A one-dimensional cluster A₂B₂ with contact forces

The real line holds two bosons A of mass 2 and two bosons B of mass 9. H = Σpᵢ²/2mᵢ + Σgᵢⱼδ(xᵢ − xⱼ) over six pairs (ħ = 1), where g(AA) = −4, g(AB) = −1 and g(BB) = −2. Is A₂B₂ stable, and where is the bottom E of its spectrum?

Decimal bounds, including those on the margin of stability, are rounded outwards (lower ones down, upper ones up). Percentages come from the printed bounds.

A pair of reduced mass μ has the cusp exp(−κ|x|), with κ = −μg: κ(AA) = 4 × 1 = 4, κ(AB) = 1 × 18/11 = 18/11 and κ(BB) = 2 × 9/2 = 9. So A₂ is bound at −½ × 4 × 4 = −8, AB is bound at −½ × 18/11 × 1 = −9/11 and B₂ is bound at −½ × 9 × 2 = −9.

Hall–Post: the internal kinetic energy is the sum of the pairs' relative ones with weights (mᵢ + mⱼ)/22, and each weight divides that pair's energy. That gives E ≥ −8/(2/11) − 4 × (9/11)/(1/2) − 9/(9/11) = −677/11 ≥ −61.5455.

Barta: E is at least the least Hψ/ψ of any positive ψ. The product ψ of the six cusps cancels every δ, and decays in each gap at the rate a = Σκ of the pairs spanning it. With vᵢ = −∂ᵢ ln ψ/mᵢ, the four orderings up to reflection have
ordering | a | v | Hψ/ψ = −Σ½mv² | probability
AABB | 80/11, 72/11, 135/11 | −40/11, 4/11, −7/11, 15/11 | −1600/121 − 16/121 − 441/242 − 2025/242 = −259/11 | 0.5374
ABAB | 80/11, 179/11, 135/11 | −40/11, −1, 2, 15/11 | −1600/121 − 9/2 − 4 − 2025/242 = −331/11 | 0.2162
ABBA | 80/11, 179/11, 80/11 | −40/11, −1, 1, 40/11 | −1600/121 − 9/2 − 9/2 − 1600/121 = −4289/121 | 0.1824
BAAB | 135/11, 179/11, 135/11 | −15/11, −2, 2, 15/11 | −2025/242 − 4 − 4 − 2025/242 = −2993/121 | 0.0640
The least value, in ABBA, proves E ≥ −4289/121 ≥ −35.4463. The probabilities go as 1/Πa, halved for ABBA and BAAB with no separate mirror image, and averaging with their unrounded values gives E ≤ −27.2071.

The v need not be a gradient. Squaring ∂ᵢ + mᵢvᵢ proves E ≥ −max Σ½mv² whenever the separation speeds of two neighbours, before and after their exchange, add up to at least −2g: 8 for AA, 2 for AB and 4 for BB. The optimum rounds to this, with v reversed and negated in mirror images.
ordering | v | Σ½mv²
AABB | −4.09, −0.09, −0.54, 1.46 | 27.6406
ABAB | −3.49, −0.97, 1.48, 1.42 | 27.67835
ABBA | −3.06, −1, 1, 3.06 | 27.7272
BAAB | −1.48, −2, 2, 1.48 | 27.7136
In AABB, for instance, AA has 2 × 4 = 8, AB has −0.45 + 2.45 = 2 with ABAB and BB has 2 × 2 = 4. Hence E ≥ −27.7272.

For an upper bound, let the rate in a gap depend freely on the two groups that it separates: a = 7.2 for A–AB₂, 12.8 for B–A₂B, 7.5 for A₂–B₂ and 16.1 for AB–AB.
ordering | probability, rounded to sum to 1 | v | Σ½mv² | contacts Σga
AABB | 0.4973 | −3.6, −0.15, −53/90, 64/45 | 23.65 | −28.8 − 7.5 − 25.6 = −61.9
ABAB | 0.2317 | −3.6, −89/90, 1.65, 64/45 | 29.19 | −7.2 − 16.1 − 12.8 = −36.1
ABBA | 0.2059 | −3.6, −89/90, 89/90, 3.6 | 34.72 | −7.2 − 32.2 − 7.2 = −46.6
BAAB | 0.0651 | −64/45, −1.65, 1.65, 64/45 | 23.65 | −12.8 − 64.4 − 12.8 = −90
The unrounded entries give E ≤ −27.3940, and sums of 3, 8 and 24 such functions, with identical particles told apart and then symmetrized, give −27.4474, −27.5298 and −27.5414 (1.1 s).

Against E ≤ −27.5414, relative gaps are 123% for Hall–Post, 29% for Barta and 0.49% for the unrounded v, whose bound is −27.6757 (10 ms). Uncertified, the optimum's multipliers (and the trial state) give probability 0.449 (0.472) to AABB, 0.239 (0.233) to ABAB and 0.249 (0.228) to ABBA, the trial state's three likeliest orderings, while ⟨δ⟩ is 4.76 (4.72) for AA, 4.24 (4.21) for AB and 9.69 (9.69) for BB.

The same bound on the fragments gives thresholds of −17 for A₂ + B₂, at least −12.0558 for A + AB₂, at least −11.5369 for B + A₂B and −18/11 for AB + AB. So A₂B₂ is stable, by at least 10.5414 and at most 10.6757, against A₂ + B₂.